A nonomino in the magnetic field B = 2.5

■ · · · ·
■ ■ ■ · ·
■ ■ ■ ■ ■

These unit squares have the origin at the picture's lower left corner. Bound the lowest eigenvalue λ₁ of the continuum (−i∇ − A)², with curl A = B and hard walls.

Bounds, including that on |A|, are rounded outwards (lower ones down, upper ones up). Percentages come from the printed bounds.

The flux is 2.5×9/2π = 3.58 quanta. Take A = B(−0.1x − 0.7y + 1, 0.3x + 0.1y − 0.6).

hull corner | A/B | squared
(0, 0) | (1, −0.6) | 1.36
(5, 0) | (0.5, 0.9) | 1.06
(5, 1) | (−0.2, 1) | 1.04
(1, 3) | (−1.2, 0) | 1.44
(0, 3) | (−1.1, −0.3) | 1.3

So |A| ≤ 1.2B, and by the triangle inequality no √λₙ moves faster than 1.2 per unit of B. If the bound so carried for level n exceeds Ritz value n − 1, Lehmann–Goerisch restores tight lower bounds below n. Each step thus spends at least one level. At B = 0, where Lehmann–Goerisch starts the chain from Liu's bound on a higher level, 3.4234 ≤ λ₁ ≤ 3.4237. Each row carries one bound to the next field, checks it against the Ritz value below it, and encloses λ₁ there.

at the old B | new B | carried bound | Ritz | λ₁
λ₃₁ ≥ 54.67 | 0.02 | (√54.67 − 0.024)² ≥ 54.31 | λ₃₀ ≤ 53.74 | 3.423 to 3.424
λ₂₇ ≥ 47.79 | 0.04 | (√47.79 − 0.024)² ≥ 47.45 | λ₂₆ ≤ 46.33 | 3.423 to 3.424
λ₂₄ ≥ 43.89 | 0.06 | (√43.89 − 0.024)² ≥ 43.57 | λ₂₃ ≤ 42.18 | 3.423 to 3.424
λ₂₂ ≥ 41.39 | 0.08 | (√41.39 − 0.024)² ≥ 41.08 | λ₂₁ ≤ 40.08 | 3.424 to 3.425
λ₁₉ ≥ 38.37 | 0.22 | (√38.37 − 0.168)² ≥ 36.31 | λ₁₈ ≤ 35.53 | 3.427 to 3.429
λ₁₈ ≥ 35.24 | 0.26 | (√35.24 − 0.048)² ≥ 34.67 | λ₁₇ ≤ 34.23 | 3.429 to 3.430
λ₁₇ ≥ 33.94 | 0.48 | (√33.94 − 0.264)² ≥ 30.93 | λ₁₆ ≤ 30.39 | 3.444 to 3.445
λ₁₅ ≥ 29.93 | 0.64 | (√29.93 − 0.192)² ≥ 27.86 | λ₁₄ ≤ 27.60 | 3.461 to 3.462
λ₁₄ ≥ 27.34 | 0.78 | (√27.34 − 0.168)² ≥ 25.61 | λ₁₃ ≤ 25.42 | 3.479 to 3.480
λ₁₃ ≥ 25.18 | 0.86 | (√25.18 − 0.096)² ≥ 24.22 | λ₁₂ ≤ 24.04 | 3.491 to 3.492
λ₁₂ ≥ 23.85 | 0.92 | (√23.85 − 0.072)² ≥ 23.15 | λ₁₁ ≤ 22.88 | 3.501 to 3.502
λ₁₁ ≥ 22.74 | 1.06 | (√22.74 − 0.168)² ≥ 21.16 | λ₁₀ ≤ 20.87 | 3.526 to 3.527
λ₁₀ ≥ 20.82 | 1.28 | (√20.82 − 0.264)² ≥ 18.48 | λ₉ ≤ 18.36 | 3.573 to 3.574
λ₉ ≥ 18.30 | 1.4 | (√18.30 − 0.144)² ≥ 17.08 | λ₈ ≤ 16.82 | 3.602 to 3.603
λ₈ ≥ 16.78 | 1.6 | (√16.78 − 0.24)² ≥ 14.87 | λ₇ ≤ 14.71 | 3.656 to 3.657
λ₇ ≥ 14.66 | 1.72 | (√14.66 − 0.144)² ≥ 13.57 | λ₆ ≤ 13.49 | 3.692 to 3.693
λ₆ ≥ 13.40 | 1.86 | (√13.40 − 0.168)² ≥ 12.19 | λ₅ ≤ 11.99 | 3.737 to 3.738
λ₅ ≥ 11.96 | 1.96 | (√11.96 − 0.12)² ≥ 11.14 | λ₄ ≤ 10.93 | 3.771 to 3.772
λ₄ ≥ 10.89 | 2.12 | (√10.89 − 0.192)² ≥ 9.659 | λ₃ ≤ 9.429 | 3.829 to 3.830
λ₃ ≥ 9.389 | 2.5 | (√9.389 − 0.456)² ≥ 6.802 | λ₂ ≤ 6.165 | 3.98431 to 3.98465

After 20 steps with 991 quintic functions (6.6 s), 3.98431 ≤ λ₁ ≤ 3.98465, a width of 0.061% of the magnetic shift, which is about 3.98465 − 3.4234 = 0.56125. Also 6.159 ≤ λ₂ ≤ 6.165. The Landau bound λ₁ ≥ B reaches 63% of λ₁, and the diamagnetic bound, which is the field-free 3.4234, reaches 86%. Uncertified, the field-free state has the position covariance C ≈ [0.332, −0.023; −0.023, 0.140], so its shift B² det C/tr C ≈ 0.608 in the best linear gauge is 1.08 times the true one.